A sum of squares for the transverse-field Ising model on a trigonal bipyramid

Each site has a spin ½ with Pauli matrices X, Y, Z, and a string is a product of these. Enclose the lowest eigenvalue E₀ of
  (a) H = −Z₁Z₂ − Z₁Z₃ − Z₁Z₄ − Z₁Z₅ − Z₂Z₃ − Z₂Z₄ − Z₂Z₅ − Z₃Z₄ − Z₃Z₅ − 2X₁ − 2X₂ − 2X₃ − 2X₄ − 2X₅
  (b) H = −2Z₁Z₂ − 2Z₁Z₃ − 4Z₁Z₄ − 4Z₁Z₅ − 2Z₂Z₃ − 4Z₂Z₄ − 4Z₂Z₅ − 4Z₃Z₄ − 4Z₃Z₅ − 3X₁ − 3X₂ − 3X₃ − X₄ − X₅

Bounds are rounded outwards (lower ones down, upper ones up). Unless stated otherwise, percentages come from the rounded numbers as printed.

(a) Giving each term its own lowest eigenvalue, E₀ ≥ −19. The aim is to write the energy as a constant plus squares A†A, whose means cannot be negative. H is unchanged by the site permutations (1 2 3), (1 2) and (4 5). Average the ground state over the group that these generate, and write ≃ between operators that then have equal means. Then H ≃ −3Z₁Z₂ − 6Z₁Z₄ − 6X₁ − 4X₄. In A†A, two strings with real coefficients leave a cross term only if they commute, and a relative factor i reverses that. Take
  A₁ = 8 + Z₁Z₂ − 3Z₁Z₃ + 2Z₁Z₅ − Z₂Z₅ − 3Z₃Z₅ − 9X₃ − 3iZ₂Y₃ − 3iZ₃Y₄
    A₁†A₁ = 187 + 12Z₁Z₂ − 60Z₁Z₃ + 48Z₁Z₅ − 12Z₂Z₅ − 60Z₃Z₅ − 144X₃ − 54Z₂Z₃ − 36Z₁X₃Z₅ + 36Z₂X₃Z₅ + 54Y₃Y₄ ≃ 187 − 102Z₁Z₂ − 24Z₁Z₄ − 144X₁ + 54Y₁Y₄
  A₂ = 8Z₃ − 8Z₅ − 3iY₃ + 6iY₅
    A₂†A₂ = 173 − 128Z₃Z₅ − 48X₃ − 96X₅ − 36Y₃Y₅ ≃ 173 − 128Z₁Z₄ − 48X₁ − 96X₄ − 36Y₁Y₄
Let W = 2A₁†A₁ + 3A₂†A₂, and compare it with the energy term by term:
operator | coefficient in W | in 72H
Z₁Z₂ | 2·(−102) = −204 | −216
Z₁Z₄ | 2·(−24) + 3·(−128) = −432 | −432
X₁ | 2·(−144) + 3·(−48) = −432 | −432
X₄ | 3·(−96) = −288 | −288
Y₁Y₄ | 2·54 + 3·(−36) = 0 | 0
1 | 2·187 + 3·173 = 893 | 0
So 72H ≃ W − 893 − 12Z₁Z₂. As ⟨W⟩ ≥ 0 and no string's mean exceeds 1 in size, E₀ ≥ (−893 − 12)/72 = −905/72 ≥ −12.5695.

For an upper bound, take these blocks side by side (unnormalized, with Z = 1 on ↑):
  4|↑⟩ + |↓⟩ on site 1, with ⟨X₁⟩ = 8/17, ⟨Z₁⟩ = 15/17
  4|↑⟩ + |↓⟩ on site 2, with ⟨X₂⟩ = 8/17, ⟨Z₂⟩ = 15/17
  4|↑⟩ + |↓⟩ on site 3, with ⟨X₃⟩ = 8/17, ⟨Z₃⟩ = 15/17
  3|↑⟩ + |↓⟩ on site 4, with ⟨X₄⟩ = 3/5, ⟨Z₄⟩ = 4/5
  3|↑⟩ + |↓⟩ on site 5, with ⟨X₅⟩ = 3/5, ⟨Z₅⟩ = 4/5
A term's mean is the product of its parts' means in the blocks. This gives ⟨H⟩ = −(15/17)·(15/17) − (15/17)·(15/17) − (15/17)·(4/5) − (15/17)·(4/5) − (15/17)·(15/17) − (15/17)·(4/5) − (15/17)·(4/5) − (15/17)·(4/5) − (15/17)·(4/5) − 2·(8/17) − 2·(8/17) − 2·(8/17) − 2·(3/5) − 2·(3/5) ≤ −11.7944.

Hence −12.5695 ≤ E₀ ≤ −11.7944, a gap of 6.6% of the trial energy's depth below the spectrum's mean (at 0). Numerically (uncertified) E₀ ≈ −12.2003, so the upper bound has 52% of the slack. Of the unrounded lower bound's slack in the ground state, in shares rounded to add up, the squares in turn hold 45%, 38%, and the leftover terms 17%.

(b) Term by term, E₀ ≥ −41. Average as before. Then H ≃ −6Z₁Z₂ − 24Z₁Z₄ − 9X₁ − 2X₄. Take
  A₁ = 11 − Z₂Z₃ − 10Z₂Z₄ − 4X₂ + iZ₁Y₄ + iZ₂Y₄ − iZ₃Y₄ + iZ₁Y₅ − iZ₂Y₅
    A₁†A₁ = 243 − 24Z₂Z₃ − 220Z₂Z₄ − 88X₂ + 20Z₃Z₄ − 20Z₁Z₂X₄ − 20X₄ + 20Z₂Z₃X₄ − 8Y₂Y₄ + 8Y₂Y₅ − 2Z₁Z₃ − 2Z₁Z₃Y₄Y₅ + 2Z₂Z₃Y₄Y₅ ≃ 243 − 26Z₁Z₂ − 200Z₁Z₄ − 88X₁ − 20X₄
Let W = A₁†A₁:
operator | in W | in 10H
Z₁Z₂ | −26 | −60
Z₁Z₄ | −200 | −240
X₁ | −88 | −90
X₄ | −20 | −20
1 | 243 | 0
So 10H ≃ W − 243 − 34Z₁Z₂ − 40Z₁Z₄ − 2X₁. Thus E₀ ≥ (−243 − 34 − 40 − 2)/10 = −319/10 = −31.9.

For an upper bound, take these blocks side by side:
  |↑↓↓⟩ + |↓↑↓⟩ + 7|↓↓↓⟩ on sites 1, 2 and 4, with ⟨X₁⟩ = ⟨X₂⟩ = 14/51, ⟨Z₁⟩ = ⟨Z₂⟩ = −49/51, ⟨X₄⟩ = 0, ⟨Z₄⟩ = −1, ⟨Z₁Z₂⟩ = 47/51, ⟨Z₁Z₄⟩ = ⟨Z₂Z₄⟩ = 49/51
  |↑↓⟩ + 7|↓↓⟩ on sites 3 and 5, with ⟨X₃⟩ = 7/25, ⟨Z₃⟩ = −24/25, ⟨X₅⟩ = 0, ⟨Z₅⟩ = −1, ⟨Z₃Z₅⟩ = 24/25
This gives ⟨H⟩ = −2·(47/51) − 2·(−49/51)·(−24/25) − 4·(49/51) − 4·(−49/51)·(−1) − 2·(−49/51)·(−24/25) − 4·(49/51) − 4·(−49/51)·(−1) − 4·(−24/25)·(−1) − 4·(24/25) − 3·(14/51) − 3·(14/51) − 3·(7/25) ≤ −31.0721.

Hence −31.9 ≤ E₀ ≤ −31.0721, a gap of 2.7% of the trial energy's depth below the spectrum's mean (at 0). Numerically E₀ ≈ −31.2060, so the lower bound has 84% of the slack.